Weighted clusters for the SU(3) Heisenberg model on the plaquette square lattice, J = (1, 0.5)

SU(3) spins, each with three colours, sit on the infinite plaquette square lattice. Its 2D cell has four sites (A1 to A4), and A2(0,−1) is A2 shifted by (0,−1) cells. Each cell's eight bonds form two symmetry classes:
class 1, J₁ = 1: A1–A2, A1–A4, A2–A3, A3–A4 (making squares)
class 2, J₂ = 0.5: A1–A2(0,−1), A1–A4(−1,0), A2–A3(−1,0), A3–A4(0,1) (making squares)
H = Σ J Pᵢⱼ counts each bond once. Pᵢⱼ swaps two sites' colours. Bound the ground-state energy per site, e.

Bounds are rounded outwards (lower ones down, upper ones up), and a tiny safety margin can shift even round values. Unless stated otherwise, gaps and percentages come from the printed numbers.

Let p₁, p₂ be the means of ⟨P⟩ over each class. Then e = p₁ + 0.5 p₂. The contents of Young diagrams with at most three rows show 2p₁ + 2p₂ ≥ −2 on a four-arm star (A1, A2, A4, A2(0,−1), A4(−1,0)) and 4p₁ ≥ −2 on a square (A1, A3, A2, A4). Multiplying by 0.25 and 0.125 and summing gives e ≥ −0.7500.

Any state bounds e from above. These repeat a unit along the given cell vectors, perhaps with commuting or disjoint gates on top, so that interval arithmetic can evaluate them on the infinite lattice.
optimized unit | repeated by | e ≤
four unentangled spins | (1,0) (0,1) | 10⁻⁶
two 8-site clusters | (2,0) (1,−2) | −0.4382
two 8-site clusters joined by four 3-site and two 2-site gates | (2,0) (1,−2) | −0.4508

For Anderson's cluster bound, spread one cell's total couplings, 4 for p₁ and 2 for p₂, over the matching terms in a cluster, to make an operator W. Averaged over its symmetry copies, ⟨W⟩ = 4e in the ground state, so e ≥ λ/4 for its lowest eigenvalue λ. The weights can be tuned, and other terms added with weights that cancel over equivalent places, since neither changes that average. These are five of 38 clusters tried with tuned weights, each the best trade-off of bound and simplicity in its size range, except III, picked as a weaker contrast:
I, A1 with its four neighbours and one further site: A1, A2, A4, A3, A2(0,−1), A4(−1,0)
II, a class-1 bond with its six neighbours: A1, A2, A3(−1,0), A4(−1,0), A3, A4, A1(0,1), A2(0,−1)
III, a class-2 bond with four of its six neighbours and two further sites: A1, A2(0,−1), A4(−1,0), A3(−1,−1), A4, A3(0,−1), A1(−1,0), A2(−1,−1)
IV, a square with five of its eight neighbours: A1, A2, A3(−1,0), A4(−1,0), A1(−1,0), A2(−1,0), A1(0,1), A4(−1,1), A3(−1,−1)
V, A1 with its four neighbours and six further sites: A1, A2(0,−1), A4(−1,0), A3(−1,−1), A2, A4, A3, A3(−1,0), A3(0,−1), A1(1,0), A1(0,1)

The table has certified lower bounds on e, with the number of free weights in brackets. The gap is from a row's best bound to the best trial state's energy, relative to 0.9508, that state's depth below the infinite-temperature energy 0.5.
cluster | sites | bonds by class | equal weights | tuned weights | added pair terms | added three-site terms | gap | seconds
I | 6 | 4+2 | −0.8904 | −0.7501 (1) | −0.7501 (2) | −0.7501 (4) | 31% | 0.2
II | 8 | 5+4 | −0.7997 | −0.6905 (4) | −0.6628 (7) | −0.6472 (16) | 21% | 0.9
III | 8 | 4+6 | −0.9783 | −0.9759 (2) | none free | −0.9758 (3) | 55% | 0.4
IV | 9 | 5+6 | −0.8151 | −0.6861 (9) | −0.6497 (25) | −0.6298 (78) | 19% | 5
V | 11 | 6+8 | −0.8096 | −0.6484 (5) | −0.6255 (18) | not run | 18% | 12
On V, tuned weights close 45% of the gap from −0.8096 and added pair terms 6.4%. The 6 sites of I beat the 8 of III by 0.2257.

Number the sites of V from 1 to 11. Each row's terms share its weight evenly.
for | terms | equal weight | mean in a ground state of that W | tuned weight
p₁ | 1–5, 1–6 | 4/3 | −0.458 | 2.29
p₁ | 2–9, 3–8 | 4/3 | −0.961 | 0.23
p₁ | 5–7, 6–7 | 4/3 | −0.515 | 1.48
p₂ | 1–2, 1–3 | 0.5 | 0.019 | 0.87
p₂ | 2–4, 3–4 | 0.5 | −0.550 | 0.12
p₂ | 5–8, 6–9 | 0.5 | 0.126 | 0.59
p₂ | 5–11, 6–10 | 0.5 | −0.914 | 0.42
Equal weights let p₂ be −0.914 on 5–11 but 0.126 on the equivalent 5–8. Tuning gives these two terms the weights 0.21 and 0.30, and both means become −0.359 in a mixture of the tuned W's lowest states. For the Young diagrams [4,4,3], [5,3,3], [5,4,2], [6,3,2], [7,2,2], W's lowest levels are −2.5933, −2.5810, −2.5327, −2.5299, −2.3535, and no other sector goes below the least of them. With these rounded weights, interval Cholesky factorization proves W ≥ −2.5933, so e ≥ −0.6484.

That optimum still tells apart operators that the lattice makes equivalent. Added terms equalize the sets (a), (b) and (c) in turn, each the best of up to four tried, using seven of the 13 further free weights.
set | added terms | mean just before its turn | weight
(a) | P on 1–8, 1–9 | 0.217 | 0.13
(a) | P on 2–6, 3–5 | 0.697 | 0.03
(a) | P on 7–10, 7–11 | 0.017 | −0.16
(b) | P on 1–10, 1–11 | 0.171 | 0.21
(b) | P on 2–5, 3–6 | 0.050 | −0.03
(b) | P on 4–8, 4–9 | −0.331 | −0.03
(b) | P on 7–8, 7–9 | −0.223 | −0.15
(c) | P on 1–4 | 0.505 | 0.04
(c) | P on 2–3 | 0.107 | −0.01
(c) | P on 8–11, 9–10 | 0.190 | −0.03
The seven earlier weights are now 2.32, 0.23, 1.45, 0.94, 0.08, 0.58, 0.4. With this rounding, W ≥ −2.5065, so e ≥ −0.6267, a gain of 0.0217. With unrounded weights, the three steps bring 44%, 46% and 10% of the gain. The table's −0.6255 comes from a separate certificate, with all 18 free weights tuned to seven decimals.

The best lower bound is the table's entry for V with added pair terms, whose certificate isn't printed. So −0.6255 ≤ e ≤ −0.4508, which is 0.4508 to 0.6255 below the unentangled state's 0. Diagonalizing 8 sites with periods (1,1) (1,−1) gives an uncertified −0.4841.
uncertified mean | optimum of cluster V | best trial state | difference × coefficient in e
p₁ | −0.4646 | −0.4574 | 0.0072
p₂ | −0.3217 | 0.0132 | 0.1675
The last column adds up to 0.1747, which is cluster V's gap.

Retuning cluster IV, without added terms, at other values of J₂ gives these bounds, beside its uncertified means:
J₂ | e ≥ | p₁ | p₂
−0.1 | −0.5761 | −0.50 | 0.78
0.1 | −0.5330 | −0.50 | −0.34
0.3 | −0.6059 | −0.49 | −0.39
0.7 | −0.7702 | −0.47 | −0.43
0.9 | −0.8568 | −0.46 | −0.44
1.3 | −1.0362 | −0.44 | −0.46
Used as a trial state at another J₂, the original ground state has energy e + (p₂)(J₂ − 0.5), which can't be below that row's bound. Since e ≤ −0.4508, J₂ = 1.3 gives p₂ ≥ (−1.0362 + 0.4508)/0.8 ≥ −0.732 and J₂ = 0.1 gives p₂ ≤ (−0.5330 + 0.4508)/(−0.4) ≤ 0.206.